Raising a lower bound with T1 and T2 operators, a few at a time: 4 electrons in 5 orbitals of trimethylaluminium with its C1–Al, Al–C3 and Al–C4 bonds stretched to 3.20 Å

Trimethylaluminium (C₃H₉Al, SMILES C[Al](C)C, with its heavy atoms numbered from the left), with its C1–Al, Al–C3 and Al–C4 bonds stretched from 1.99 to 3.20 Å. We keep 4 electrons in 5 localized RHF/6-31G* orbitals, and freeze the other 36. Filled in the mean field: 1 = σ(C1–Al–C3), 2 = σ(C1–Al–C4). Empty: 3 = sp(C1) − s(Al) + sp(C3) + sp(C4), 4 = σ*(C1–Al–C3), 5 = σ*(Al–C4).

Let a_p and b_p remove an up and a down electron from orbital p, and E_pq = a_p†a_q + b_p†b_q. Then H = Σ h_pq E_pq + ½ Σ (pq|rs) (E_pq E_rs − δ_qr E_ps) is defined by these rounded integrals, with h_pq = h_qp and (pq|rs) = (qp|rs) = (rs|pq). Any others are set to zero. That can drop small repulsion integrals, apart from their mean field, which we add to h. With that and the rounding, this H is only a model of the active space. Energies are in millihartree.
h11 = −881, h22 = −885, h33 = −795, h44 = −697, h55 = −702, h13 = 7, h14 = 10, h23 = 8, h25 = 7, h34 = 13, h35 = 12
(11|11) = 289, (11|22) = 177, (11|33) = 241, (11|44) = 251, (11|55) = 202, (22|22) = 291, (22|33) = 239, (22|44) = 202, (22|55) = 254, (33|33) = 260, (33|44) = 234, (33|55) = 233, (44|44) = 279, (44|55) = 237, (55|55) = 280
(12|12) = 39, (13|13) = 84, (14|14) = 58, (15|15) = 17, (23|23) = 83, (24|24) = 17, (25|25) = 59, (34|34) = 67, (35|35) = 65, (45|45) = 20
(11|13) = −47, (11|14) = 33, (11|23) = 42, (11|25) = −12, (11|34) = −34, (11|35) = 43, (22|13) = 38, (22|14) = −13, (22|23) = −52, (22|25) = 35, (22|34) = 26, (22|35) = −50, (33|14) = 24, (33|25) = 23, (44|13) = −12, (44|14) = −14, (44|23) = 29, (44|25) = −30, (44|35) = 22, (55|13) = 14, (55|14) = −30, (55|23) = −29, (55|25) = −12, (55|35) = −23
(12|13) = 40, (12|15) = 18, (12|23) = 36, (12|24) = 18, (12|34) = 39, (12|35) = 25, (12|45) = 21, (13|14) = −22, (13|15) = 28, (13|24) = 27, (13|25) = 16, (13|34) = 64, (13|45) = 27, (14|23) = 26, (14|25) = 22, (14|35) = 25, (15|23) = 17, (15|24) = 15, (15|34) = 25, (15|35) = 12, (23|24) = 17, (23|25) = −33, (23|35) = 62, (23|45) = 12, (24|34) = 26, (25|35) = −27, (34|45) = 21

E₀ is the lowest energy of this finite-basis H for 4 electrons with total spin 0. ⟨H⟩ is linear in the moments γ_pq = ⟨E_pq⟩ and Γ(pq|rs) = ⟨E_pq E_rs⟩ − δ_qr γ_ps, the spin-free one- and two-electron reduced density matrices (RDMs). As H is real, we can take the state to be real, with γ_pq = γ_qp and Γ(pq|rs) = Γ(rs|pq) = Γ(qp|sr). Minimizing ⟨H⟩ over all values of the moments that meet a chosen set of necessary conditions is a semidefinite program, and gives a lower bound (the variational 2-RDM method, or bootstrap).

Our operators are the excitations E_pq, the triplet excitations M_pq = √6 b_p†a_q, the singlet pairs S_pq = b_q a_p + b_p a_q, the triplet pairs T_pq = √6 a_q a_p, the hole pairs S† and T†, and c_p = √2 a_p and c†. The square roots only clear fractions. Averaging a state over all directions of its spin leaves γ and Γ unchanged, so we always do so, for trial states too. Then γ and Γ determine the averages of our operators' products, through ⟨a_p†a_q⟩ = γ_pq/2, ⟨a_p†b_r†b_s a_q⟩ = [2Γ(pq|rs) + Γ(ps|rq)]/6 and ⟨a_p†a_r†a_s a_q⟩ = [Γ(pq|rs) − Γ(ps|rq)]/6, and the same with a and b exchanged.

The N-representability conditions that we impose are:
- Sum rules, two for the number of electrons and one for the total spin: Σ γ_pp = 4, Σ_r Γ(pq|rr) = 3γ_pq and Σ_r Γ(pr|rq) = 0.
- The square O†O has ⟨O†O⟩ ≥ 0 for every real combination O of the operators in a chosen basis, so that their moment matrix ⟨A†B⟩ is positive semidefinite. It has a block for each type of operator, and the constant 1 counts as type E. Complete blocks give the P (S, T), Q (S†, T†) and G (E, M) conditions.

For a cubic operator O, the three-body terms cancel in the anticommutator {O†, O} = O†O + OO†, which we take as its square. So ⟨{O†, O}⟩ ≥ 0 is one more condition on the same moments (Erdahl). Cubic operators in the basis get blocks of their own, with entries ⟨{A†, B}⟩. The blocks Ec and Ma hold the products E_pq c_r (spin 1/2) and M_pq a_r (spin 3/2), and if complete they give the T2 condition. Sc and Ta hold S_pq c_r (spin 1/2) and T_pq a_r (spin 3/2), and give T1. Not all are independent, as S_pq c_r + S_qr c_p + S_rp c_q = 0. As in the T2′ condition, block Ec can also take linear operators L′ and L″, through ⟨(O + L′)†(O + L′) + (O + L″)(O + L″)†⟩ ≥ 0.

This H is small enough to diagonalize, so we do that first. To make a trial state, we take the main kets of the exact lowest state, and optimize and round their amplitudes. This trial state, which we don't normalize, gives an upper bound. In its kets, pq creates the singlet pair a_p†b_q† + a_q†b_p†, and pp creates a_p†b_p†.
ψ = 500|11 22⟩ − 149|22 33⟩ − 144|11 33⟩ + 62|11 35⟩ + 54|12 34⟩ − 50|11 55⟩ − 50|22 35⟩ − 47|22 44⟩ + 46|22 34⟩ + 41|12 35⟩ + 40|33 55⟩ + 38|33 44⟩ − 34|11 34⟩ + 24|25 33⟩ + 23|14 33⟩ − 21|14 25⟩ + 17|14 22⟩ − 17|14 55⟩ − 17|23 44⟩ − 16|13 45⟩ − 16|25 44⟩ + 15|11 25⟩ − 15|12 33⟩ + 15|23 55⟩ − 13|13 55⟩ + 12|13 22⟩ − 11|23 45⟩ + 10|11 23⟩ − 9|15 22⟩ − 9|24 33⟩ + 8|13 44⟩ + 6|11 24⟩ + 6|12 45⟩ − 5|11 44⟩ − 5|22 55⟩ − 5|44 55⟩ + 4|12 55⟩ + 4|13 25⟩ + 4|15 33⟩ − 4|22 45⟩ + 3|11 45⟩ + 2|14 23⟩ − 2|35 44⟩
Its energy is U ≈ −2422.619, and its correlation energy, counted from its first ket, is 101. The orbitals hold 1.70, 1.70, 0.40, 0.10 and 0.10 electrons. By the gap we mean U minus the lower bound, and by a gain or loss a rise or fall of the lower bound. We also use E₀ to judge our progress and decide when to stop.

We start with every linear and quadratic operator in the basis. The bound is then −2426.72.

At each step we look for single operators or small groups that would rule out the current minimizer, and shortlist them, mainly by cheap estimates that use ψ. We try each candidate by solving again, and keep the one that raises the bound most per operator. Those that we show or work through are picked afterwards: the winner, and a sample that favours large gains and violations. Choices are made before rounding, and ties or very near ties are broken arbitrarily. Gains, losses and computed bounds follow from the rounded gaps, so a very small gain or loss shows as zero. Moments, matrix entries, weights and other diagnostics are each rounded from unrounded values, so they can disagree in the last digits, or show as zero when small. Numbers are computed in floating point unless they are called proved. Proved bounds are rounded outwards, and the windows between them come from the printed numbers, as do percentages. By the minimizer we mean the optimal moments, taken near their analytic centre if they aren't unique.

In tables, O combines the new operators, and perhaps some already in the basis, so that its square has a negative average at the minimizer.

Steps 1 and 2, showing only what we keep:
step | gap | add | O | ⟨{O†, O}⟩ | in ψ | gain
1 | 4.10 | M12a3, M21a3, M31a2, M42a3, M43a5 | M12a3 − M21a3 + 0.6 M31a2 − 0.5 M43a5 + 0.2 M42a3 | −0.050 | 0.10 | 0.03
2 | 4.07 | M51a3 | M12a3 − M21a3 + 0.6 M31a2 − 0.4 M43a5 + 0.3 M42a3 − 0.3 M51a3 | −0.042 | 0.085 | 0.07

The dual solution is a certificate: it writes ⟨H⟩ as the bound plus nonnegative terms, such as weighted squares. A term's slack is its value in ψ, so the slacks add up to the gap and show where the bound, or ψ, falls short. In a tight certificate, an operator's square can therefore have a large weight only if the operator nearly annihilates ψ. A certificate's split into squares isn't unique, so squares that we quote in different places can come from different splits. If a square averages to −v at the minimizer, forcing it up to zero should raise the bound by about kv²/2, where k is its stiffness. A new operator often gains more than that, since it allows other squares too. One extra solve gives the stiffness of every square: 1/k = gᵀ(∇²Φ)⁻¹g, where g is the gradient of that average with respect to the independent moments, and Φ = −μ Σ log det is the interior-point solver's barrier, summed over the blocks and scalar inequalities, at the central path's point with μ = gap/200.

Step 3. The gap is 4.00. We try 63 candidates, and show 10.
Terms with most slack, taking at most one from each block: the square of E14 + 0.72 E25 + 0.39 E11 − 0.75 + … with weight 29 has 0.41; the square of M35 + 0.86 M34 − 0.85 M22 + 0.68 M45 + … with weight 3.5 has 0.39.
The off-diagonal moments that lower the minimizer's energy most, relative to ψ, are Γ(14|14) = −0.21 (−0.17 in ψ; coefficient 58 in ⟨H⟩, counting every term with this moment), Γ(23|23) = −0.447 (−0.420 in ψ; coefficient 83 in ⟨H⟩) and Γ(14|25) = −0.18 (−0.14 in ψ; coefficient 44 in ⟨H⟩).
add | lowest eigenvector of the enlarged matrix | eigenvalue −v | eigenvector's square in ψ | k | kv²/2 | gain
M11a4, M22a5, M32a5, M33a4, M43a4 | 0.5 M12a3 − 0.4 M21a3 + 0.4 M43a4 + 0.3 M11a4 + … | −0.026 | 0.022 | 560 | 0.19 | 0.23
M11a4, M22a5, M33a4, M43a4 | 0.5 M12a3 − 0.4 M21a3 + 0.4 M43a4 + 0.3 M11a4 + … | −0.020 | 0.021 | 600 | 0.12 | 0.16
M12a5 | 0.7 M12a3 − 0.5 M21a3 + 0.3 M31a2 − 0.2 M12a5 + … | −0.0070 | 0.028 | 1100 | 0.03 | 0.04
M21a4, M32a4, M33a4, M42a4, M43a4 | 0.5 M21a3 − 0.5 M12a3 − 0.4 M43a4 + 0.3 M43a5 + … | −0.030 | 0.035 | 420 | 0.19 | 0.23
M21a4, M33a4 | 0.6 M21a3 − 0.5 M12a3 − 0.3 M31a2 + 0.3 M43a5 + … | −0.0091 | 0.028 | 1300 | 0.05 | 0.06
M22a5, M32a5 | 0.6 M12a3 − 0.6 M21a3 + 0.3 M31a2 − 0.3 M43a5 + … | −0.0058 | 0.031 | 1400 | 0.02 | 0.03
M33a5 | 0.6 M21a3 − 0.6 M12a3 − 0.3 M31a2 + 0.2 M33a5 + … | −0.0023 | 0.030 | 1800 | <0.01 | 0.01
M44a5 | 0.6 M12a3 − 0.6 M21a3 + 0.4 M31a2 + 0.1 M44a5 + … | −0.0018 | 0.029 | 2200 | <0.01 | 0.01
S13c2, S23c1, S23c5, S45c2 | 0.7 S13c2 − 0.6 S23c1 + 0.2 S45c2 − 0.2 S23c5 | −0.028 | 0.035 | 110 | 0.04 | 0.04
S13c2, S23c1, S45c2 | 0.7 S13c2 − 0.6 S23c1 + 0.2 S45c2 | −0.020 | 0.039 | 100 | 0.02 | 0.02
We keep M11a4, M22a5, M32a5, M33a4 and M43a4.

Step 4. The gap is 3.77. We try 57 candidates, and show 7.
Slack in each block or other part of the certificate, leaving out any that rounds to zero: E 0.93, M 0.59, S 0.85, S† 0.68, T 0.38, Ma 0.34.
The minimizer has γ22 = 1.689 (1.703 in ψ) and Γ(12|24) = −0.022 (−0.032 in ψ; coefficient 36 in ⟨H⟩). For A = M21a2, B = M11a4, C = M12a5 and D = M22a3,
⟨{A†, A}⟩ = 3γ22 − Γ(11|22) − 2Γ(12|21) − 3Γ(22|22) = 0.0418
⟨{A†, B}⟩ = −2Γ(12|24) − Γ(14|22) = −0.0490, ⟨{B†, B}⟩ = 3γ11 − 3Γ(11|11) − Γ(11|44) − 2Γ(14|41) = 0.163
⟨{A†, C}⟩ = 3Γ(12|15) = −0.0925, ⟨{B†, C}⟩ = Γ(12|45) − Γ(15|42) = −0.0704, ⟨{C†, C}⟩ = 3γ11 − 2Γ(11|22) − 2Γ(11|55) − Γ(12|21) − Γ(15|51) + Γ(22|55) − Γ(25|52) = 0.476
⟨{A†, D}⟩ = 2Γ(12|23) + Γ(13|22) = −0.014, ⟨{B†, D}⟩ = 0, ⟨{C†, D}⟩ = −2Γ(12|35) − Γ(15|32) = 0.109, ⟨{D†, D}⟩ = 3γ22 − 3Γ(22|22) − Γ(22|33) − 2Γ(23|32) = 0.18
So O = A + 0.4B + 0.3C − 0.1D has ⟨{O†, O}⟩ = −0.0028, against 0.032 in ψ.
Adding M12a5, M21a2 and M22a3 would give the enlarged matrix the lowest eigenvalue −0.020, whose eigenvector's square has stiffness 150, which suggests a gain of 0.03. They gain 0.10, and separately they gain 0.08, 0.02 and 0.02.
Other candidates:
add | eigenvector | −v | in ψ | k | kv²/2 | gain
M11a3, M31a5 | 0.5 M12a3 − 0.5 M21a3 − 0.3 M51a3 + 0.3 M31a2 + … | −0.0070 | 0.025 | 1700 | 0.04 | 0.08
M11a3, M31a5, M41a2 | 0.6 M12a3 − 0.4 M21a3 + 0.3 M11a3 − 0.3 M51a3 + … | −0.015 | 0.027 | 550 | 0.06 | 0.13
M12a5 | 0.6 M12a3 − 0.4 M21a3 + 0.3 M31a2 − 0.2 M12a5 + … | −0.0074 | 0.023 | 1400 | 0.04 | 0.08
M12a5, M22a3, M51a2 | 0.6 M12a3 + 0.5 M22a3 − 0.5 M12a5 + 0.3 M21a3 + … | −0.033 | 0.019 | 140 | 0.08 | 0.15
M23a5 | 0.5 M12a3 − 0.4 M21a3 + 0.3 M43a4 + 0.09 M23a5 + … | −0.0079 | 0.023 | 1800 | 0.06 | 0.09
M32a3 | 0.5 M12a3 − 0.4 M21a3 + 0.4 M43a4 + 0.2 M32a3 + … | −0.0054 | 0.024 | 1300 | 0.02 | 0.05
We keep M23a5. To see why M32a5 and M23a5 go together, note that (M32a5)†|11 33⟩ = −(M23a5)†|11 22⟩. These kets have amplitudes −144 and 500 in ψ, so they cancel in the adjoint of M32a5 − 0.29 M23a5. Its square averages to 0.13 in ψ, against 0.48 for M32a5 alone.

Step 5. The gap is 3.68. We try 56 candidates, and show 8.
The minimizer has γ22 = 1.689 (1.703 in ψ) and Γ(12|24) = −0.020 (−0.032 in ψ; coefficient 36 in ⟨H⟩). For A = M21a2, B = M11a4, C = M12a5 and D = M12a3,
⟨{A†, A}⟩ = 3γ22 − Γ(11|22) − 2Γ(12|21) − 3Γ(22|22) = 0.0448
⟨{A†, B}⟩ = −2Γ(12|24) − Γ(14|22) = −0.0511, ⟨{B†, B}⟩ = 3γ11 − 3Γ(11|11) − Γ(11|44) − 2Γ(14|41) = 0.169
⟨{A†, C}⟩ = 3Γ(12|15) = −0.0921, ⟨{B†, C}⟩ = Γ(12|45) − Γ(15|42) = −0.070, ⟨{C†, C}⟩ = 3γ11 − 2Γ(11|22) − 2Γ(11|55) − Γ(12|21) − Γ(15|51) + Γ(22|55) − Γ(25|52) = 0.474
⟨{A†, D}⟩ = 3Γ(12|13) = 0.006, ⟨{B†, D}⟩ = Γ(12|43) − Γ(13|42) = −0.126, ⟨{C†, D}⟩ = −2Γ(11|35) − Γ(13|51) + Γ(22|35) − Γ(23|52) = 0.341, ⟨{D†, D}⟩ = 3γ11 − 2Γ(11|22) − 2Γ(11|33) − Γ(12|21) − Γ(13|31) + Γ(22|33) − Γ(23|32) = 0.61
So O = A + 0.3B + 0.3C − 0.1D has ⟨{O†, O}⟩ = −0.0039, against 0.032 in ψ.
Adding M12a5 and M21a2 would give eigenvalue −0.016 and stiffness 180, so we expect 0.02. They gain 0.07, and separately they gain 0.06 and 0.01.
Other candidates:
add | eigenvector | −v | in ψ | k | kv²/2 | gain
M11a3 | 0.5 M12a3 − 0.5 M21a3 + 0.3 M43a4 + 0.1 M11a3 + … | −0.0020 | 0.024 | 3900 | 0.01 | 0.02
M12a5, M21a2, M22a4 | 0.8 M21a2 − 0.3 M12a3 + 0.3 M12a5 − 0.3 M22a4 + … | −0.021 | 0.036 | 140 | 0.03 | 0.09
M14a5 | 0.4 M12a3 − 0.4 M32a5 + 0.4 M43a4 + 0.05 M14a5 + … | −0.0067 | 0.017 | 2900 | 0.07 | 0.10
M21a4, M52a4 | 0.5 M21a3 − 0.5 M12a3 − 0.3 M31a2 + 0.3 M51a3 + … | −0.0073 | 0.026 | 2100 | 0.06 | 0.09
M41a2 | 0.6 M12a3 − 0.4 M21a3 + 0.3 M43a4 − 0.023 M41a2 + … | −0.0017 | 0.021 | 7400 | 0.01 | 0.03
M42a4 | 0.5 M12a3 − 0.4 M21a3 + 0.4 M43a4 − 0.2 M42a4 + … | −0.0037 | 0.024 | 3000 | 0.02 | 0.05
M51a5 | 0.5 M12a3 − 0.5 M21a3 + 0.3 M43a4 − 0.1 M51a5 + … | −0.0018 | 0.022 | 8000 | 0.01 | 0.03
We keep M14a5, which takes two electrons from σ*(C1–Al–C3) and σ*(Al–C4) and puts one into σ(C1–Al–C3).

Step 6. The gap is 3.58. We try 51 candidates, and show 10.
The minimizer has γ22 = 1.689 (1.703 in ψ) and Γ(12|15) = −0.031 (−0.023 in ψ; coefficient 36 in ⟨H⟩). For A = M21a2, B = M11a4, C = M12a5 and D = M12a3,
⟨{A†, A}⟩ = 3γ22 − Γ(11|22) − 2Γ(12|21) − 3Γ(22|22) = 0.0447
⟨{A†, B}⟩ = −2Γ(12|24) − Γ(14|22) = −0.0508, ⟨{B†, B}⟩ = 3γ11 − 3Γ(11|11) − Γ(11|44) − 2Γ(14|41) = 0.170
⟨{A†, C}⟩ = 3Γ(12|15) = −0.0932, ⟨{B†, C}⟩ = Γ(12|45) − Γ(15|42) = −0.070, ⟨{C†, C}⟩ = 3γ11 − 2Γ(11|22) − 2Γ(11|55) − Γ(12|21) − Γ(15|51) + Γ(22|55) − Γ(25|52) = 0.472
⟨{A†, D}⟩ = 3Γ(12|13) = 0.006, ⟨{B†, D}⟩ = Γ(12|43) − Γ(13|42) = −0.123, ⟨{C†, D}⟩ = −2Γ(11|35) − Γ(13|51) + Γ(22|35) − Γ(23|52) = 0.338, ⟨{D†, D}⟩ = 3γ11 − 2Γ(11|22) − 2Γ(11|33) − Γ(12|21) − Γ(13|31) + Γ(22|33) − Γ(23|32) = 0.60
So O = A + 0.3B + 0.3C − 0.1D has ⟨{O†, O}⟩ = −0.0046, against 0.032 in ψ.
Adding M12a5 and M21a2 would give eigenvalue −0.018 and stiffness 170, so we expect 0.03. They gain 0.07, and separately they gain 0.04 and 0.00.
Other candidates:
add | eigenvector | −v | in ψ | k | kv²/2 | gain
M12a5 | 0.6 M12a3 − 0.4 M21a3 + 0.3 M31a2 − 0.2 M12a5 + … | −0.0054 | 0.022 | 1400 | 0.02 | 0.04
M12a5, M21a2, M22a4 | 0.8 M21a2 − 0.3 M22a4 + 0.3 M32a5 + 0.3 M12a5 + … | −0.024 | 0.034 | 150 | 0.04 | 0.09
M12a5, M21a2, M41a3 | 0.8 M21a2 − 0.4 M12a3 + 0.3 M12a5 + 0.3 M11a4 + … | −0.023 | 0.030 | 170 | 0.04 | 0.08
M13a5 | 0.5 M12a3 − 0.5 M21a3 − 0.3 M32a5 − 0.019 M13a5 + … | −0.0015 | 0.015 | 11000 | 0.01 | 0.02
M22a3, M22a4, M52a4 | 0.4 M12a3 − 0.4 M32a5 − 0.4 M21a3 + 0.3 M11a4 + … | −0.0081 | 0.028 | 830 | 0.03 | 0.07
M31a5, M52a4 | 0.5 M12a3 − 0.4 M21a3 − 0.3 M32a5 + 0.3 M43a4 + … | −0.0065 | 0.018 | 3400 | 0.07 | 0.09
M33a5, M51a4, M53a4 | 0.5 M53a4 + 0.4 M33a5 + 0.4 M33a4 + 0.4 M43a5 + … | −0.011 | 0.034 | 330 | 0.02 | 0.02
M51a5 | 0.5 M12a3 − 0.5 M21a3 + 0.3 M43a4 − 0.1 M51a5 + … | −0.0017 | 0.019 | 7900 | 0.01 | 0.02
M52a4 | 0.5 M12a3 − 0.4 M21a3 − 0.3 M32a5 − 0.1 M52a4 + … | −0.0041 | 0.019 | 4700 | 0.04 | 0.05
We keep M52a4, which takes two electrons from σ(C1–Al–C4) and σ*(C1–Al–C3) and puts one into σ*(Al–C4).

Step 7. The gap is 3.53. We try 55 candidates, and show 6.
Gains from some candidates: M12a5 → 0.05; M12a5 and M21a2 → 0.06; M12a5, M21a2 and M22a4 → 0.08; M21a4 → 0.03; M31a3 and M52a3 → 0.03; M31a5 → 0.04.
A larger group can help where its members can't. So when progress is slow, we may also add many of a block's operators at once, and repeatedly drop those that the certificate needs least. Of the groups along the way that are small enough for one step (never over 14) and keep over 15% of the gain that the pruning starts with, we take the one that gains most per operator. Blocks that are hardly violated or lack fewer than four operators are left out. A dash means that the operators added gain too little to be worth pruning, or that pruning left no such group. In block Ec the pruning starts from only 64 of the missing operators.
block | lowest eigenvalue if complete | missing operators | gain from all | group left by pruning | its gain | per operator
Ec | −0.072 | 135 | 3.37 | – | – | –
Ma | −0.10 | 36 | 3.10 | M11a2, M12a4, M12a5, M21a4, M32a3, M33a5, M34a5, M41a2, M42a5, M51a2, M51a4, M52a3, M53a4 | 1.11 | 0.085
Sc | −0.083 | 50 | 2.56 | – | – | –
We keep M11a2, M12a4, M12a5, M21a4, M32a3, M33a5, M34a5, M41a2, M42a5, M51a2, M51a4, M52a3 and M53a4.

Step 8. The gap is 2.420. We try 28 candidates, and show 4.
Terms with most slack: the square of S12† + 0.74 S23† + 0.72 S13† + 0.26 S15† + … with weight 33 has 0.28; the square of M12a3 − 0.86 M21a3 + 0.45 M31a2 + 0.36 M42a3 + … with weight 9.2 has 0.26.
Gains from some candidates: M11a3 → 0.089; M13a5, M21a2, M23a4 and M31a3 → 0.353; M21a2 → 0.062; M21a2, M21a5, M24a5, M31a3 and M31a5 → 0.466.
We again add many operators at once and prune them. In block Ec the pruning starts from only 64 of the missing operators.
block | lowest eigenvalue if complete | missing operators | gain from all | group left by pruning | its gain | per operator
Ec | −0.031 | 135 | 2.263 | – | – | –
Ma | −0.047 | 23 | 1.986 | M21a2, M21a5, M22a3, M24a5, M31a3, M31a5, M32a4, M41a3, M52a5 | 1.430 | 0.159
Sc | −0.040 | 50 | 1.607 | – | – | –
We keep M21a2, M21a5, M22a3, M24a5, M31a3, M31a5, M32a4, M41a3 and M52a5.

Step 9. The gap is 0.990. We try 17 candidates, and show 9.
Slack by part: E 0.09, M 0.06, S 0.27, S† 0.14, T 0.04, Ma 0.39.
Terms with most slack: the square of M21a3 + 0.97 M22a3 − 0.86 M43a4 − 0.85 M31a3 + … with weight 7.5 has 0.14; the square of S22† + 0.95 S11† + 0.58 S25† + 0.57 S33† + … with weight 14 has 0.12.
Off the diagonal, the energy is lowered most by Γ(14|14) = −0.187 (−0.171 in ψ; coefficient 58 in ⟨H⟩), Γ(13|24) = −0.190 (−0.177 in ψ; coefficient 54 in ⟨H⟩) and Γ(12|31) = −0.040 (−0.032 in ψ; coefficient 80 in ⟨H⟩).
add | eigenvector | −v | in ψ | k | kv²/2 | gain
M11a3 | 0.6 M11a3 − 0.4 M11a2 − 0.4 M22a3 + 0.2 M12a3 + … | −0.010 | 0.0033 | 2600 | 0.13 | 0.152
M11a5, M41a5 | 0.4 M41a5 − 0.4 M11a5 + 0.3 M21a3 + 0.3 M41a3 + … | −0.013 | 0.0059 | 1400 | 0.12 | 0.207
M13a4 | 0.4 M21a2 + 0.4 M32a3 + 0.3 M11a4 + 0.1 M13a4 + … | −0.0075 | 0.0037 | 2300 | 0.065 | 0.086
M13a5 | 0.5 M42a5 + 0.5 M12a3 − 0.3 M31a3 − 0.1 M13a5 + … | −0.0068 | 0.0052 | 1200 | 0.028 | 0.033
M22a4 | 0.4 M22a4 − 0.4 M52a4 − 0.3 M21a2 + 0.3 M12a3 + … | −0.0090 | 0.0017 | 1700 | 0.069 | 0.114
M41a4 | 0.5 M41a4 + 0.4 M31a3 − 0.3 M21a3 − 0.3 M53a4 + … | −0.0088 | 0.0027 | 2300 | 0.089 | 0.147
M51a5 | 0.5 M21a2 + 0.4 M51a5 + 0.4 M21a3 + 0.3 M53a4 + … | −0.0072 | 0.0021 | 4100 | 0.11 | 0.147
M53a5 | 0.6 M22a3 + 0.5 M11a2 − 0.4 M53a5 − 0.2 M12a3 + … | −0.0068 | 0.0017 | 6400 | 0.15 | 0.152
M54a5 | 0.4 M52a4 − 0.4 M54a5 − 0.3 M12a3 + 0.3 M42a5 + … | −0.0086 | 0.0012 | 2200 | 0.081 | 0.114
We keep M11a3. The new certificate has M11a3 in the square of M11a3 − 0.92 M11a2 − 0.73 M22a3 + 0.55 M12a3 + …, with weight 6.0, and its cross terms with M11a3 supply 17 of the coefficient 39 of Γ(12|21) in ⟨H⟩.

Step 10. The gap is 0.838. We try 16 candidates, and show 9.
add | eigenvector | −v | in ψ | k | kv²/2 | gain
M11a5 | 0.4 M21a2 + 0.4 M11a2 + 0.4 M11a5 + 0.4 M11a4 + … | −0.0047 | 0.0026 | 2500 | 0.028 | 0.054
M13a5 | 0.5 M12a3 + 0.4 M22a3 + 0.3 M42a5 − 0.1 M13a5 + … | −0.0035 | 0.0025 | 2200 | 0.013 | 0.021
M13a5, M23a4, M31a4 | 0.4 M42a5 − 0.4 M11a3 − 0.3 M31a3 + 0.3 M31a5 + … | −0.013 | 0.0025 | 810 | 0.068 | 0.169
M22a4 | 0.4 M22a4 − 0.4 M52a4 − 0.4 M21a2 + 0.3 M12a3 + … | −0.0075 | 0.0012 | 1900 | 0.053 | 0.093
M31a4 | 0.6 M11a3 − 0.4 M11a2 + 0.3 M31a3 − 0.2 M31a4 + … | −0.0056 | 0.0014 | 3600 | 0.056 | 0.077
M41a4 | 0.5 M41a4 + 0.4 M31a3 − 0.4 M21a3 − 0.3 M53a4 + … | −0.0059 | 0.0020 | 3500 | 0.061 | 0.090
M41a5, M44a5 | 0.5 M41a5 + 0.4 M44a5 + 0.3 M33a5 + 0.3 M41a3 + … | −0.011 | 0.0048 | 1400 | 0.085 | 0.162
M51a5 | 0.5 M21a2 + 0.4 M51a5 + 0.4 M21a3 + 0.3 M53a4 + … | −0.0051 | 0.0018 | 5200 | 0.068 | 0.090
M54a5 | 0.4 M54a5 − 0.4 M52a4 − 0.3 M33a4 + 0.3 M12a3 + … | −0.0069 | 0.00094 | 2500 | 0.060 | 0.093
We keep M22a4, which takes two electrons from σ(C1–Al–C4) and σ*(C1–Al–C3) and puts one into σ(C1–Al–C4).

Step 11. The gap is 0.745. We try 13 candidates, and show 8.
add | eigenvector | −v | in ψ | k | kv²/2 | gain
M11a5, M41a5, M44a5 | 0.5 M41a5 + 0.3 M21a3 + 0.3 M41a3 + 0.3 M22a3 + … | −0.0087 | 0.0045 | 1300 | 0.049 | 0.121
M13a4 | 0.4 M11a3 − 0.4 M32a3 − 0.3 M11a2 − 0.1 M13a4 + … | −0.0041 | 0.0011 | 3100 | 0.026 | 0.033
M13a5 | 0.6 M12a3 − 0.4 M21a3 + 0.3 M22a3 − 0.1 M13a5 + … | −0.0040 | 0.0010 | 2400 | 0.019 | 0.028
M23a4 | 0.5 M21a3 − 0.5 M12a3 − 0.3 M22a3 − 0.09 M23a4 + … | −0.0034 | 0.0013 | 3600 | 0.021 | 0.041
M31a4 | 0.6 M11a3 − 0.3 M11a2 − 0.3 M22a3 − 0.3 M31a4 + … | −0.0037 | 0.00094 | 3800 | 0.026 | 0.036
M41a4 | 0.5 M41a4 − 0.5 M21a3 + 0.3 M31a3 − 0.3 M53a4 + … | −0.0052 | 0.0015 | 4400 | 0.059 | 0.092
M41a5, M44a5 | 0.5 M41a5 + 0.4 M44a5 + 0.3 M21a3 + 0.3 M22a3 + … | −0.0073 | 0.0039 | 1900 | 0.051 | 0.121
M51a5 | 0.5 M51a5 + 0.5 M21a3 + 0.3 M53a4 + 0.3 M21a2 + … | −0.0050 | 0.0012 | 5500 | 0.069 | 0.092
We keep M41a4, which takes two electrons from σ(C1–Al–C3) and σ*(C1–Al–C3) and puts one into σ*(C1–Al–C3).

Step 12. The gap is 0.653. We try 9 candidates, and show 6.
Slack by part: E 0.03, M 0.02, S 0.21, S† 0.12, T 0.03, Ma 0.24.
Terms with most slack: the square of S11† + 0.99 S22† + 0.58 S33† + 0.55 S25† + … with weight 16 has 0.12; the square of M22a3 − 0.75 M31a3 + 0.66 M33a4 + 0.6 M21a3 + … with weight 11 has 0.09; the square of S44 + 0.92 S45 + 0.84 S35 + 0.31 S34 + … with weight 33 has 0.09.
Off the diagonal, the energy is lowered most by Γ(14|14) = −0.181 (−0.171 in ψ; coefficient 58 in ⟨H⟩), Γ(25|25) = −0.190 (−0.181 in ψ; coefficient 59 in ⟨H⟩) and Γ(23|23) = −0.425 (−0.420 in ψ; coefficient 83 in ⟨H⟩).
add | eigenvector | −v | in ψ | k | kv²/2 | gain
M41a5 | 0.4 M41a5 + 0.3 M22a3 − 0.3 M43a4 + 0.2 M33a4 + … | −0.0040 | 0.0039 | 3200 | 0.026 | 0.056
M13a4 | 0.5 M32a3 − 0.4 M11a3 + 0.3 M11a2 + 0.1 M13a4 + … | −0.0043 | 0.00089 | 4200 | 0.039 | 0.056
M13a5 | 0.5 M12a3 + 0.3 M22a3 + 0.3 M42a5 − 0.1 M13a5 + … | −0.0030 | 0.00062 | 3400 | 0.015 | 0.025
M23a4 | 0.5 M12a3 − 0.4 M21a3 + 0.3 M22a3 + 0.1 M23a4 + … | −0.0036 | 0.00067 | 3400 | 0.022 | 0.035
M31a4 | 0.6 M11a3 − 0.3 M11a2 − 0.3 M32a3 − 0.3 M31a4 + … | −0.0037 | 0.0012 | 4200 | 0.029 | 0.052
M44a5 | 0.4 M21a2 − 0.4 M33a5 − 0.3 M44a5 + 0.3 M11a2 + … | −0.0026 | 0.0012 | 4800 | 0.016 | 0.034
We keep M41a5, which takes two electrons from σ(C1–Al–C3) and σ*(Al–C4) and puts one into σ*(C1–Al–C3).

Step 13. The gap is 0.597. We try 7 candidates.
As a check, we then solve for each operator not yet in block Ma, with these gains: M11a5 → 0.037; M13a4 → 0.061; M13a5 → 0.030; M23a4 → 0.037; M31a4 → 0.042; M42a4 → 0.000; M44a5 → 0.037; M51a5 → 0.000; M53a5 → 0.000; M54a5 → 0.000.
The best of these is also the best of our candidates. We keep M13a4.

Step 14. The gap is 0.536. We try 6 candidates, and show 5.
add | eigenvector | −v | in ψ | k | kv²/2 | gain
M11a5 | 0.4 M11a5 − 0.3 M22a3 − 0.3 M41a5 + 0.3 M22a5 + … | −0.0036 | 0.0012 | 4000 | 0.026 | 0.037
M13a5 | 0.5 M12a3 + 0.4 M42a5 + 0.3 M32a3 − 0.1 M13a5 + … | −0.0025 | 0.00086 | 5300 | 0.017 | 0.025
M13a5, M23a4 | 0.4 M42a5 + 0.3 M32a4 + 0.3 M31a5 + 0.3 M51a4 + … | −0.0055 | 0.0015 | 2200 | 0.033 | 0.052
M23a4 | 0.4 M51a4 − 0.4 M12a3 + 0.3 M21a3 − 0.1 M23a4 + … | −0.0022 | 0.00044 | 5800 | 0.014 | 0.022
M31a4 | 0.4 M31a4 − 0.4 M11a3 + 0.3 M32a5 − 0.3 M21a2 + … | −0.0040 | 0.0013 | 3800 | 0.030 | 0.047
We keep M31a4. Note that (M31a4)†|22 33⟩ = −(M13a4)†|11 22⟩. These kets have amplitudes −149 and 500 in ψ, so they cancel in the adjoint of M31a4 − 0.3 M13a4. Its square averages to 0.13 in ψ, against 0.51 for M31a4 alone. The new certificate has M31a4 in the square of M51a4 + 0.95 M31a4 − 0.73 M43a4 − 0.64 M11a3 + …, with weight 3.6, and its cross terms with M31a4 supply 28 of the coefficient 128 of Γ(13|43) in ⟨H⟩.

Step 15. The gap is 0.489. We try 5 candidates.
add | eigenvector | −v | in ψ | k | kv²/2 | gain
M11a5 | 0.4 M22a3 − 0.4 M11a5 + 0.3 M41a5 − 0.2 M11a2 + … | −0.0014 | 0.00085 | 9500 | 0.009 | 0.016
M13a5 | 0.6 M12a3 − 0.3 M21a3 + 0.3 M42a5 − 0.1 M13a5 + … | −0.0024 | 0.00065 | 4500 | 0.013 | 0.019
M13a5, M23a4 | 0.4 M51a4 + 0.3 M42a5 + 0.3 M32a4 + 0.3 M31a5 + … | −0.0040 | 0.0013 | 2500 | 0.020 | 0.036
M23a4 | 0.5 M21a3 + 0.4 M51a4 − 0.4 M12a3 − 0.1 M23a4 + … | −0.0024 | 0.00042 | 5800 | 0.017 | 0.020
M44a5 | 0.4 M22a3 + 0.4 M44a5 + 0.3 M41a5 + 0.3 M52a5 + … | −0.0014 | 0.00087 | 10000 | 0.010 | 0.016
We keep M23a4. Note that (M41a4)†|12 34⟩ = (M23a4)†|11 22⟩. These kets have amplitudes 54 and 500 in ψ, so they cancel in the adjoint of M41a4 − 0.11 M23a4. Its square averages to 0.12 in ψ, against 0.17 for M41a4 alone.

Step 16. The gap is 0.469. We try 3 candidates.
Terms with most slack: the square of S22† + 0.95 S11† + 0.57 S33† + 0.55 S25† + … with weight 15 has 0.10; the square of M31a3 − 0.97 M12a3 − 0.93 M21a3 − 0.74 M33a4 + … with weight 10 has 0.06; the square of S44 + 0.99 S45 + 0.66 S35 + 0.48 S55 + … with weight 28 has 0.05.
add | eigenvector | −v | in ψ | k | kv²/2 | gain
M11a5 | 0.4 M11a5 + 0.3 M11a2 + 0.3 M21a2 − 0.3 M22a3 + … | −0.0016 | 0.00062 | 10000 | 0.013 | 0.019
M13a5 | 0.3 M42a5 + 0.3 M32a4 + 0.3 M12a3 − 0.2 M13a5 + … | −0.0027 | 0.0013 | 2900 | 0.011 | 0.016
M44a5 | 0.4 M44a5 + 0.3 M22a3 + 0.3 M33a5 − 0.3 M21a2 + … | −0.0015 | 0.00057 | 11000 | 0.012 | 0.019
We keep M11a5, which takes two electrons from σ(C1–Al–C3) and σ*(Al–C4) and puts one into σ(C1–Al–C3). The new certificate has M11a5 in the square of M21a3 + 0.98 M22a3 − 0.94 M31a3 − 0.75 M11a5 + …, with weight 4.4, and its cross terms with M11a5 supply 13 of the coefficient 50 of Γ(12|35) in ⟨H⟩.

Step 17. The gap is 0.450. We try 1 candidate.
Slack by part: E 0.032, M 0.014, S 0.146, S† 0.096, T 0.027, Ma 0.135.
Gains from some candidates: M13a5 → 0.016.
We keep M13a5.

At step 3 we also tried adding many operators at once and pruning them, but got no better small group. At step 1 we also tried adding many operators at once and pruning them. Along the way we also measured S11c3, S11c4, S11c5, S12c5, S13c4, S22c3, S22c4, S22c5, S23c5, S25c4, S33c4, S44c1, S55c3 and S55c4 together, which would have gained 0.41. That is more per operator than our choice, but we passed them over for gaining too little in all. With 45 operators added, the bound is −2423.053 and the gap is 0.434. We stop here, because we find no single operator or small group that rules out the minimizer. Adding many operators at once and pruning them gives no useful small group either.

To judge what completing one block would gain, we can add up kv²/2 over the negative eigenvectors that it would have at the last minimizer:
block | lowest eigenvalue | Σ kv²/2 | gain
Ec | −0.0073 | 0.37 | 0.326
Ma | 0 | 0 | 0.000
Sc | −0.0069 | 0.12 | 0.207
Ta | 0 | 0 | 0.000
Completing every cubic block would leave a gap of 0.098.

The sum-of-squares certificate for the conditions that we chose, rounded to rational numbers and verified in exact arithmetic, proves E₀ ≥ −2423.053. These are some of its main squares:
weight | operator | slack
17 | M12a3 − 0.43 M11a2 − 0.42 M12a5 − 0.4 M32a3 + … | 0.031
15 | M41a4 − 0.64 M21a3 + 0.46 M21a2 − 0.46 M53a4 + … | 0.020
15 | M22a3 − 0.56 M31a3 + 0.55 M32a3 + 0.51 M52a5 + … | 0.027
10 | M11a2 − 0.76 M21a3 − 0.52 M52a5 + 0.51 M11a5 + … | 0.008
6.4 | M21a2 − 0.48 M43a5 − 0.48 M31a3 − 0.43 M22a4 + … | 0.008
5.6 | M42a5 − 0.85 M51a4 + 0.72 M43a4 + 0.51 M32a3 + … | 0.015
Since M43a5 takes an electron from the nearly empty σ*(Al–C4), and its adjoint takes an electron from the nearly empty σ*(C1–Al–C3), both nearly annihilate ψ, and its square averages to only 0.11 there.

With the trial state, we have proved −2423.053 ≤ E₀ ≤ −2422.618, a window of 0.435, or 0.43% of ψ's correlation energy. Our earlier diagonalization gave E₀ ≈ −2422.693, so the lower bound is off by 0.360 and the upper by 0.075.